LiH₂⁴⁺ as an obtuse triangle: a lower bound from the local energy, built term by term

An electron moves around these fixed nuclei, with positions (x, y, z) in bohr:
  1: charge 3 at (−0.03, 0.01, 0)
  2: charge 1 at (0.39, 0.92, 0)
  3: charge 1 at (0.5, −1.12, 0)
E is the ground-state energy. In atomic units, without the constant repulsion between the nuclei, H = −∇²/2 + V, where V is the sum over the nuclei of −(charge)/(distance from the nucleus). Write Δ for ∇².
A variational calculation with many Gaussians gives E ≈ −6.311 (computed). The task is to prove a lower bound without a basis set.

Terms that are alike share a coefficient, and are written as sums:
  Σ is over all the nuclei
  Σ_A is over nucleus 1
  Σ_B is over nucleus 2
  Σ_C is over nucleus 3
  Σ_K is over the pair (1, 2), 1.0 apart
  Σ_L is over the pair (1, 3), 1.2 apart
  Σ_M is over the pair (2, 3), 2.0 apart
  Σ_T is over the triple (1, 2, 3)
Inside a sum, a, b and d are the electron's distances from the first, second and third nucleus. So |∇a| = 1 and Δa = 2/a, and c = ∇a·∇b is the cosine of the angle between the directions to the two nuclei. Also r² = x² + y² + z².

The local energy of φ = exp(−S) is
  W = Hφ/φ = V + ΔS/2 − |∇S|²/2.
For any state ψ, integration by parts gives ⟨ψ|H − W|ψ⟩ = ∫|∇ψ − ψ∇φ/φ|²/2 ≥ 0, so E ≥ inf W (Barta's inequality). Here S must be finite inside the region. It may have cusps, but no kink across a surface, which would add a delta function to W. W is concave in the coefficients of S, so optimizing them is a convex problem with one constraint for each configuration, and only a few constraints are active. Adding a multiple of f to S changes W at the rate Δf/2 − ∇S·∇f. It can raise the best bound by at most its coefficient times the sum of these rates, weighted by the active constraints' Lagrange multipliers. Limits are for ε → 0⁺. Where W diverges, the constraint is that its leading coefficient is not negative, and the rates are those of that coefficient. The rates use the printed coefficients. Multipliers and optimized values are only computed. The multipliers add up to 1, apart from those where W diverges, and negligible ones are left out. “Proved” means that W ≥ the bound was verified for all configurations by interval arithmetic on boxes, with 1/r as a coordinate far away, and with each pole bounded through its coefficient. Proved bounds are rounded down, and the gaps and their percentages come from the bounds and E as printed.

Start with S = α Σ_A(a) + β Σ_B(a) + γ Σ_C(a), a product of orbitals on all the nuclei. W's poles at the nuclei must not be negative, so α ≥ 3, β ≥ 1 and γ ≥ 1. But far away all the ∇a are parallel, so |∇S|² tends to at least 25, and the best bound is only −25/2. S needs each cusp only near its own nucleus.

Each new term comes from a scan of simple ones, with additive constants sized from the variational calculation. Every candidate in turn is added, with all the coefficients roughly optimized, and one is picked by how close its bound comes to the computed E, with a penalty for a long formula. The other candidates shown are sampled afterwards, favouring those that gain, but leaving out any that beat it or nearly tie. Pairs of the candidates shown are tried too, though some may be skipped. A pair is kept only if it looks clearly better than those tried that include the term picked and have no tiny coefficient. The search also tries dropping a term that it added earlier, or changing any additive constant in it. These tries are reported only when they are adopted.

Round 1. About 340 candidates are tried for a term δf, including these:
  f = y²/√(0.5 + r²), Δf = −7y²/((0.5 + r²)√(0.5 + r²)) + 3r²y²/((0.5 + r²)²√(0.5 + r²)) + 2/√(0.5 + r²).
  f = ln(2 Σ_A(exp(−3a)) + Σ_B(exp(−3a)) + Σ_C(exp(−3a))).
  f = y²/√(0.2 + r²), Δf = −7y²/((0.2 + r²)√(0.2 + r²)) + 3r²y²/((0.2 + r²)²√(0.2 + r²)) + 2/√(0.2 + r²).
  f = ln(30 Σ_A(exp(−1.5a)) + Σ_B(exp(−1.5a)) + Σ_C(exp(−1.5a))).
With all the coefficients optimized again:
  f | best δ | bound
  y²/√(0.5 + r²) | no gain (meaning under about 1% of what is left to gain)
  ln(2 Σ_A(exp(−3a)) + Σ_B(exp(−3a)) + Σ_C(exp(−3a))) | −0.32 | −6.47
  y²/√(0.2 + r²) | no gain
  ln(30 Σ_A(exp(−1.5a)) + Σ_B(exp(−1.5a)) + Σ_C(exp(−1.5a))) | −5.0 | −6.40
Keep ln(30 Σ_A(exp(−1.5a)) + Σ_B(exp(−1.5a)) + Σ_C(exp(−1.5a))), so that S = α Σ_A(a) + β Σ_B(a) + γ Σ_C(a) + δ ln(30 Σ_A(exp(−1.5a)) + Σ_B(exp(−1.5a)) + Σ_C(exp(−1.5a))).
With δ = −5, γ = 0.04, β = 0.072 and α = −4.38, E ≥ −6.405 is proved, which leaves a gap of 0.094 to the computed E.
At the optimum, the active constraints are:
  (1) (0.53, 0.15, 0), 0.58 from nucleus 1: multiplier 0.5
  (2) (−0.24, −0.07, 0), 0.22 from nucleus 1: multiplier 0.48
  (3) (0.18, 0.89, 0), 0.21 from nucleus 2: multiplier 0.02

Round 2. About 330 candidates are tried for a term ηf, including these:
  f = Σ_K(ln(a + b)), Δf = Σ_K(2/(a(a + b)) + 2/(b(a + b)) − 2(1 + c)/(a + b)²).
  f = xy/√(0.05 + r²), Δf = 3r²xy/((0.05 + r²)²√(0.05 + r²)) − 7xy/((0.05 + r²)√(0.05 + r²)).
  f = Σ_K((a − b)³), Δf = Σ_K(−6a²/b + 30a + 6b²/a − 30b − 12ac + 12bc).
  f = Σ_M((a − b)³), Δf = Σ_M(−6a²/b + 30a + 6b²/a − 30b − 12ac + 12bc).
  f = Σ_K(ln(a² + b²)), Δf = Σ_K(12/(a² + b²) − 4a²/(a² + b²)² − 4b²/(a² + b²)² − 8abc/(a² + b²)²).
  f = 1/(0.05 + r²), Δf = 8r²/(0.05 + r²)³ − 6/(0.05 + r²)².
  f = 1/Σ(a), for which, with m for the sum, ∇m = Σ((1)∇a), Δm = Σ(2/a) and Δf = 2|∇m|²/m³ − Δm/m².
With all the coefficients optimized again:
  f | rates at (1), (2), (3) | weighted sum | best η | bound
  Σ_K(ln(a + b)) | −0.36, −1.2, 2.9 | −0.70 | −0.065 | −6.369
  xy/√(0.05 + r²) | −1.5, −2.2, −0.31 | −1.8 | −0.0041 | −6.398
  Σ_K((a − b)³) | −1.6, 6.9, −3.0 | 2.5 | 0.0031 | −6.399
  Σ_M((a − b)³) | −4.9, −0.98, 57 | −1.8 | −0.0018 | −6.400
  Σ_K(ln(a² + b²)) | 0.95, −2.7, 0.39 | −0.81 | −0.012 | −6.396
  1/(0.05 + r²) | 29, 62, 6.4 | 44 | 0.00038 | −6.390
  1/Σ(a) | 0.030, 0.27, −0.059 | 0.14 | 0.32 | −6.359
Keep 1/Σ(a), so that S = α Σ_A(a) + β Σ_B(a) + γ Σ_C(a) + δ ln(30 Σ_A(exp(−1.5a)) + Σ_B(exp(−1.5a)) + Σ_C(exp(−1.5a))) + η/Σ(a).
With η = 0.32, δ = −5, γ = 0.096, β = 0.128 and α = −4.343, E ≥ −6.362 is proved, which leaves a gap of 0.051.
At the optimum, the active constraints are:
  (1) (0.4, 0.02, 0), 0.43 from nucleus 1: multiplier 0.5
  (2) (−0.39, −0.03, 0), 0.36 from nucleus 1: multiplier 0.34
  (3) (−0.02, 1.12, 0), 0.46 from nucleus 2: multiplier 0.12
  (4) (−0.06, −0.04, 0), 0.058 from nucleus 1: multiplier 0.04

Round 3. About 330 candidates are tried for a term ζf, including these:
  f = Σ_B(1/(0.5 + a²)), Δf = Σ_B(8a²/(0.5 + a²)³ − 6/(0.5 + a²)²).
  f = Σ_M(ab/(0.5 + a + b)), Δf = Σ_M(2a/(b(0.5 + a + b)) + 2b/(a(0.5 + a + b)) + 2c/(0.5 + a + b) − 2a(2 + c)/(0.5 + a + b)² − 2b(2 + c)/(0.5 + a + b)² + 4ab(1 + c)/(0.5 + a + b)³).
  f = Σ_K(1/(a + b)), Δf = Σ_K(−2/(a(a + b)²) − 2/(b(a + b)²) + 4(1 + c)/(a + b)³).
  f = Σ_M(ab/(a + b)), Δf = Σ_M(2a/(b(a + b)) + 2b/(a(a + b)) + 2c/(a + b) − 2a(2 + c)/(a + b)² − 2b(2 + c)/(a + b)² + 4ab(1 + c)/(a + b)³).
  f = x²/(0.2 + r²), Δf = 2/(0.2 + r²) − 14x²/(0.2 + r²)² + 8r²x²/(0.2 + r²)³.
  f = Σ_K((a − b)²/(a + b)²), Δf = Σ_K(4(a − b)/(a(a + b)²) − 4(a − b)/(b(a + b)²) + 4(1 − c)/(a + b)² − 4(a − b)²/(a(a + b)³) − 4(a − b)²/(b(a + b)³) + 12(1 + c)(a − b)²/(a + b)⁴).
One more from the sample is left out, because its weighted sum of rates is unreliable.
With all the coefficients optimized again:
  f | rates at (1), (2), (3), (4) | weighted sum | best ζ | bound
  Σ_B(1/(0.5 + a²)) | −0.27, 1.4, −0.26, 2.4 | 0.41 | 0.0078 | −6.357
  Σ_M(ab/(0.5 + a + b)) | 0.14, −0.81, −0.033, −0.35 | −0.22 | −0.059 | −6.350
  Σ_K(1/(a + b)) | 0.55, 1.6, 1.4, −6.7 | 0.72 | 0.013 | −6.355
  Σ_M(ab/(a + b)) | 0.068, −0.87, −0.036, −0.44 | −0.28 | −0.044 | −6.351
  x²/(0.2 + r²) | −7.2, −7.5, 0.67, 3.4 | −5.9 | −0.0034 | −6.346
  Σ_K((a − b)²/(a + b)²) | 2.3, 1.4, 0.20, −35 | 0.25 | no gain
Keep x²/(0.2 + r²), so that S = α Σ_A(a) + β Σ_B(a) + γ Σ_C(a) + δ ln(30 Σ_A(exp(−1.5a)) + Σ_B(exp(−1.5a)) + Σ_C(exp(−1.5a))) + η/Σ(a) + ζx²/(0.2 + r²).
With ζ = −0.003, η = 0.3, δ = −5.15, γ = 0.093, β = 0.121 and α = −4.565, E ≥ −6.347 is proved, which leaves a gap of 0.036.
At the optimum, the active constraints are:
  (1) (0.48, 0.18, 0), 0.54 from nucleus 1: multiplier 0.29
  (2) (−0.09, 0.05, 0.47), 0.48 from nucleus 1: multiplier 0.27
  (3) (−0.25, 0.93, 0), 0.64 from nucleus 2: multiplier 0.22
  (4) (−0.045, −0.125, 0.002), 0.14 from nucleus 1: multiplier 0.22

Round 4. About 330 candidates are tried for a term κf, including these:
  f = Σ_L((a − b)²/(a + b)²), Δf = Σ_L(4(a − b)/(a(a + b)²) − 4(a − b)/(b(a + b)²) + 4(1 − c)/(a + b)² − 4(a − b)²/(a(a + b)³) − 4(a − b)²/(b(a + b)³) + 12(1 + c)(a − b)²/(a + b)⁴).
  f = ln(Σ_A(exp(−1.5a)) + Σ_B(exp(−1.5a)) + 0.03 Σ_C(exp(−1.5a))).
  f = Σ_L(a/(0.5 + b)), Δf = Σ_L(2/(a(0.5 + b)) − 2a/(b(0.5 + b)²) − 2c/(0.5 + b)² + 2a/(0.5 + b)³).
  f = Σ_T(ln(a² + b² + d²)).
  f = ln(Σ(exp(−6a))), for which, with m for the sum, ∇m = Σ((−6 exp(−6a))∇a), Δm = Σ((36 − 12/a) exp(−6a)) and Δf = Δm/m − |∇m|²/m².
With all the coefficients optimized again:
  f | rates at (1), (2), (3), (4) | weighted sum | best κ | bound
  Σ_L((a − b)²/(a + b)²) | 1.4, 1.5, 0.47, −6.0 | −0.41 | no gain
  ln(Σ_A(exp(−1.5a)) + Σ_B(exp(−1.5a)) + 0.03 Σ_C(exp(−1.5a))) | 0.39, 1.5, 1.2, −4.7 | −0.25 | −0.032 | −6.342
  Σ_L(a/(0.5 + b)) | −0.55, −0.49, −0.46, 2.8 | 0.22 | 0.080 | −6.333
  Σ_T(ln(a² + b² + d²)) | 1.6, −0.86, −2.5, 2.4 | 0.21 | 0.010 | −6.345
  ln(Σ(exp(−6a))) | 9.80, 6.43, 2.88, −25.7 | −0.44 | no gain
Keep Σ_L(a/(0.5 + b)), so that S = α Σ_A(a) + β Σ_B(a) + γ Σ_C(a) + δ ln(30 Σ_A(exp(−1.5a)) + Σ_B(exp(−1.5a)) + Σ_C(exp(−1.5a))) + η/Σ(a) + ζx²/(0.2 + r²) + κ Σ_L(a/(0.5 + b)).
With κ = 0.08, ζ = −0.005, η = 0.4, δ = −5.01, γ = 0.1095, β = 0.135 and α = −4.388, E ≥ −6.335 is proved, which leaves a gap of 0.024.
At the optimum, the active constraints are:
  (1) (−0.03, −0.07, 0.47), 0.48 from nucleus 1: multiplier 0.61
  (2) (0.42, 0.24, 0), 0.51 from nucleus 1: multiplier 0.22
  (3) (−0.08, 1.12, 0), 0.51 from nucleus 2: multiplier 0.09
  (4) (0.36, −0.17, 0), 0.43 from nucleus 1: multiplier 0.08
  (5) (ε − 0.03, 0.01, 0), on nucleus 1: εW → α − 1.48δ − 0.197η + 0.572κ − 3 (to three digits), multiplier 1
  (6) (0.5 + ε, −1.12, 0), on nucleus 3: εW → γ − 0.265δ − 0.0923η − 4.99κ − 1 (to three digits), multiplier 0.011

Round 5. About 330 candidates are tried for a term νf, including these:
  f = ln(Σ(1/(0.2 + a)⁴)), for which, with m for the sum, ∇m = Σ((−4/(0.2 + a)⁵)∇a), Δm = Σ(20/(0.2 + a)⁶ − 8/(a(0.2 + a)⁵)) and Δf = Δm/m − |∇m|²/m².
  f = y²/(0.2 + r²)², Δf = 2/(0.2 + r²)² − 28y²/(0.2 + r²)³ + 24r²y²/(0.2 + r²)⁴.
  f = z²/(0.5 + r²)², Δf = 2/(0.5 + r²)² − 28z²/(0.5 + r²)³ + 24r²z²/(0.5 + r²)⁴.
  f = ln(0.03 Σ_A(exp(−3a)) + Σ_B(exp(−3a)) + Σ_C(exp(−3a))).
  f = y²/(0.5 + r²)², Δf = 2/(0.5 + r²)² − 28y²/(0.5 + r²)³ + 24r²y²/(0.5 + r²)⁴.
  f = x/√(0.2 + r²), Δf = 3r²x/((0.2 + r²)²√(0.2 + r²)) − 5x/((0.2 + r²)√(0.2 + r²)).
  f = Σ_L(ab/(a + b)), Δf = Σ_L(2a/(b(a + b)) + 2b/(a(a + b)) + 2c/(a + b) − 2a(2 + c)/(a + b)² − 2b(2 + c)/(a + b)² + 4ab(1 + c)/(a + b)³).
With all the coefficients optimized again:
  f | rates at (1), (2), (3), (4), (5), (6) | weighted sum | best ν | bound
  ln(Σ(1/(0.2 + a)⁴)) | 11, 11, 4.6, 10, −20, −20 | −9.9 | −0.00031 | −6.3318
  y²/(0.2 + r²)² | 5.0, 0.87, 1.3, 1.9, 0, 0 | 3.5 | 0.00070 | −6.3314
  z²/(0.5 + r²)² | −6.0, 1.9, 0.32, 2.3, 0, 0 | −3.0 | −0.0030 | −6.3280
  ln(0.03 Σ_A(exp(−3a)) + Σ_B(exp(−3a)) + Σ_C(exp(−3a))) | 4.5, −4.0, −0.26, 0.47, −0.87, −3.0 | 0.98 | 0.0017 | −6.3321
  y²/(0.5 + r²)² | 1.7, 0.14, 0.024, 0.67, 0, 0 | 1.1 | 0.0029 | −6.3313
  x/√(0.2 + r²) | 0.20, −4.4, 0.54, −5.5, 0, 0 | −1.2 | −0.0047 | −6.3303
  Σ_L(ab/(a + b)) | −0.81, −0.69, −1.2, −0.60, 1.0, 1.0 | 0.21 | 0.0049 | −6.3324
Keep z²/(0.5 + r²)², so that S = α Σ_A(a) + β Σ_B(a) + γ Σ_C(a) + δ ln(30 Σ_A(exp(−1.5a)) + Σ_B(exp(−1.5a)) + Σ_C(exp(−1.5a))) + η/Σ(a) + ζx²/(0.2 + r²) + κ Σ_L(a/(0.5 + b)) + νz²/(0.5 + r²)².
With ν = −0.003, κ = 0.083, ζ = −0.0067, η = 0.37, δ = −5.06, γ = 0.108, β = 0.132 and α = −4.4684, E ≥ −6.3286 is proved, which leaves a gap of 0.018.
At the optimum, the active constraints with the largest multipliers are:
  (1) (0.42, 0.26, 0), 0.51 from nucleus 1: multiplier 0.29
  (2) (−0.26, −0.33, 0.43), 0.59 from nucleus 1: multiplier 0.27
  (3) (−0.02, −0.07, 0.15), 0.17 from nucleus 1: multiplier 0.23
  (4) (−0.33, 0.64, 0.28), 0.75 from nucleus 1: multiplier 0.17

Round 6. About 320 candidates are tried for a term τf, including these:
  f = Σ_K(a/(1 + b)), Δf = Σ_K(2/(a(1 + b)) − 2a/(b(1 + b)²) − 2c/(1 + b)² + 2a/(1 + b)³).
  f = Σ_C(√(0.05 + a²)), Δf = Σ_C(3/√(0.05 + a²) − a²/((0.05 + a²)√(0.05 + a²))).
  f = ln(Σ_A(exp(−3a)) + 0.2 Σ_B(exp(−3a)) + Σ_C(exp(−3a))).
  f = Σ_C(ln(0.05 + a²)), Δf = Σ_C(6/(0.05 + a²) − 4a²/(0.05 + a²)²).
  f = Σ_C(√(0.5 + a²)), Δf = Σ_C(3/√(0.5 + a²) − a²/((0.5 + a²)√(0.5 + a²))).
  f = Σ_L(ab/(1 + a + b)), Δf = Σ_L(2a/(b(1 + a + b)) + 2b/(a(1 + a + b)) + 2c/(1 + a + b) − 2a(2 + c)/(1 + a + b)² − 2b(2 + c)/(1 + a + b)² + 4ab(1 + c)/(1 + a + b)³).
  f = x/(0.05 + r²)², Δf = 24r²x/(0.05 + r²)⁴ − 20x/(0.05 + r²)³.
With all the coefficients optimized again:
  f | best τ | bound
  Σ_K(a/(1 + b)) | −0.034 | −6.3268
  Σ_C(√(0.05 + a²)) | −0.042 | −6.3276
  ln(Σ_A(exp(−3a)) + 0.2 Σ_B(exp(−3a)) + Σ_C(exp(−3a))) | 0.012 | −6.3253
  Σ_C(ln(0.05 + a²)) | −0.0013 | −6.3278
  Σ_C(√(0.5 + a²)) | no gain
  Σ_L(ab/(1 + a + b)) | −0.0087 | −6.3278
  x/(0.05 + r²)² | 0.0000022 | −6.3278
Keep ln(Σ_A(exp(−3a)) + 0.2 Σ_B(exp(−3a)) + Σ_C(exp(−3a))), so that S = α Σ_A(a) + β Σ_B(a) + γ Σ_C(a) + δ ln(30 Σ_A(exp(−1.5a)) + Σ_B(exp(−1.5a)) + Σ_C(exp(−1.5a))) + η/Σ(a) + ζx²/(0.2 + r²) + κ Σ_L(a/(0.5 + b)) + νz²/(0.5 + r²)² + τ ln(Σ_A(exp(−3a)) + 0.2 Σ_B(exp(−3a)) + Σ_C(exp(−3a))).
With τ = 0.012, ν = −0.004, κ = 0.087, ζ = −0.007, η = 0.37, δ = −5.3, γ = 0.1067, β = 0.129 and α = −4.79, E ≥ −6.3259 is proved, which leaves a gap of 0.015.

In all, S = −4.79 Σ_A(a) + 0.129 Σ_B(a) + 0.1067 Σ_C(a) − 5.3 ln(30 Σ_A(exp(−1.5a)) + Σ_B(exp(−1.5a)) + Σ_C(exp(−1.5a))) + 0.37/Σ(a) − 0.007x²/(0.2 + r²) + 0.087 Σ_L(a/(0.5 + b)) − 0.004z²/(0.5 + r²)² + 0.012 ln(Σ_A(exp(−3a)) + 0.2 Σ_B(exp(−3a)) + Σ_C(exp(−3a)))
gives E ≥ −6.3259. The gap is 0.24% of the binding energy, −E.